The first gap of a non-separable three-dimensional optical lattice, without searching the zone

An atom in the infinite continuum has H = −(∂x² + 1.5∂y² + ∂z²) + V, of period 2π in each coordinate, with

V = −0.5 C₁ − 0.4 C₂ − 0.6 C₃ − 0.2 C₄ − 0.2 C₅ − 0.1 C₆ + 0.1 C₇
C₁ = cos x
C₂ = cos y
C₃ = cos z
C₄ = cos x cos y
C₅ = cos x cos z
C₆ = cos 2y
C₇ = cos y cos z

All quantities are dimensionless, and Eₙ(k) is the nth Bloch level. Bound Δ = min E₂(k) − max E₁(k).

Bounds are rounded outwards (lower ones down, upper ones up). Percentages and bounds on Δ come from the printed numbers.

First compare with separable potentials. For factors in [−1, 1], a product falls short of 1 by at most the sum of their shortfalls, and is at most the mean of their squares. Both bounds are exact at the origin:

−1 + cos x + cos y ≤ C₄ ≤ 1/2 + (1/4) cos 2x + (1/4) cos 2y
−1 + cos x + cos z ≤ C₅ ≤ 1/2 + (1/4) cos 2x + (1/4) cos 2z
−1 + cos y + cos z ≤ C₇ ≤ 1/2 + (1/4) cos 2y + (1/4) cos 2z
V ≥ V₋ = −0.3 − 0.5 cos x − 0.1 cos 2x − 0.3 cos y − 0.15 cos 2y − 0.5 cos z − 0.05 cos 2z
V ≤ V₊ = 0.45 − 0.9 cos x − 0.6 cos y − 0.075 cos 2y − 0.8 cos z + 0.025 cos 2z

Their bands are sums of one-dimensional bands, whose edges are periodic or antiperiodic levels. Leaving out the constants:

axis | V₋: band 1 starts above | V₋: band 2 starts above | V₊: band 1 ends below
x | −0.123 | 0.476 | −0.281
y | −0.034 | 0.522 | 0.041
z | −0.118 | 0.470 | −0.211

So E₁ ≤ 0.45 − 0.281 + 0.041 − 0.211 = −0.001 and, exciting along y, E₂ ≥ −0.3 − 0.123 + 0.522 − 0.118 = −0.019. These bounds overlap, so they don't decide whether there is a gap.

Next put walls at x, y, z = ±π. Every Bloch state is allowed by free (Neumann) walls, and every state within hard (Dirichlet) walls obeys any Bloch condition. So at all k, E₂ is at least the second free level N₂, and E₁ at most the first hard level D₁. The box's states separate by parity. Term by term V ≥ −(0.5×1 + 0.4×1 + 0.6×1 + 0.2×1 + 0.2×1 + 0.1×1 + 0.1×1) = −2.1, and subdividing the cell proves V ≥ v = −1.91.

The factor cosⁿ(x/2) vanishes on the walls, and has ⟨−∂x²⟩ = n²/(8n − 4) and ⟨cos hx⟩ = n!²/[(n − h)!(n + h)!]. The product with n = 2, 1 and 2 has kinetic energy 1/3 + 3/8 + 1/3, and ⟨C₁⟩ = 2/3, ⟨C₂⟩ = 1/2, ⟨C₃⟩ = 2/3, ⟨C₄⟩ = 1/3, ⟨C₅⟩ = 4/9, ⟨C₆⟩ = 0 and ⟨C₇⟩ = 1/3. So D₁ ≤ −0.013.

N₂ is the least of the second all-even free level and the other parities' lowest ones.

In large bases of sines and cosines, Ritz's method and a Schur complement, with V ≥ −1.91 on the omitted functions, give:

walls | first function | its energy | lowest level | second level
free | 1 | 0 | [−0.388, −0.387] | [0.875, 0.876]
free | sin(z/2) | 0.55 | [0.317, 0.318] | –
free | sin(y/2) | 0.575 | [0.26458, 0.26459] | –
free | sin(x/2) | 0.5 | [0.302, 0.303] | –
free | sin(y/2) sin(z/2) | 1.15 | [1.014, 1.015] | –
free | sin(x/2) sin(z/2) | 1 | [0.890, 0.891] | –
free | sin(x/2) sin(y/2) | 1.025 | [0.850, 0.851] | –
free | sin(x/2) sin(y/2) sin(z/2) | 1.55 | [1.483, 1.484] | –
hard | cos(x/2) cos(y/2) cos(z/2) | 0.05 | [−0.07540, −0.07539] | –

So N₂ ≥ 0.26458, from the sin(y/2) level, D₁ ≤ −0.07539, and Δ ≥ 0.33997. Conversely, E₂ ≤ 0.26459 at k = (0, 1/2, 0) and E₁ ≥ −0.07540 at (1/2, 1/2, 1/2), so Δ ≤ 0.33999. Reflected in the walls, a box's states are Bloch states, and here the walls lose nothing within the precision. Smaller bases, with at least one function for each level, fall short of that upper bound on Δ as follows.

kinetic energy up to | free functions | N₂ ≥ | D₁ ≤ | Δ ≥ | relative shortfall | time
1 | 10 | −0.78 | 0.06 | −0.84 | 347% | 36 ms
2.5 | 28 | 0.20 | 0.06 | 0.14 | 59% | 0.1 s
5 | 65 | 0.2628 | −0.0715 | 0.3343 | 1.7% | 40 ms
10 | 158 | 0.26455 | −0.07535 | 0.33990 | 0.026% | 45 ms
20 | 400 | 0.26458 | −0.07539 | 0.33997 | 0.0059% | 76 ms

Moving one pair of walls to 0 and 2π gives N₂ ≥ −0.325 and D₁ ≤ 0.638 for x; N₂ ≥ −0.192 and D₁ ≤ 0.399 for y; N₂ ≥ −0.327 and D₁ ≤ 0.573 for z. Each of these fails to separate the bands.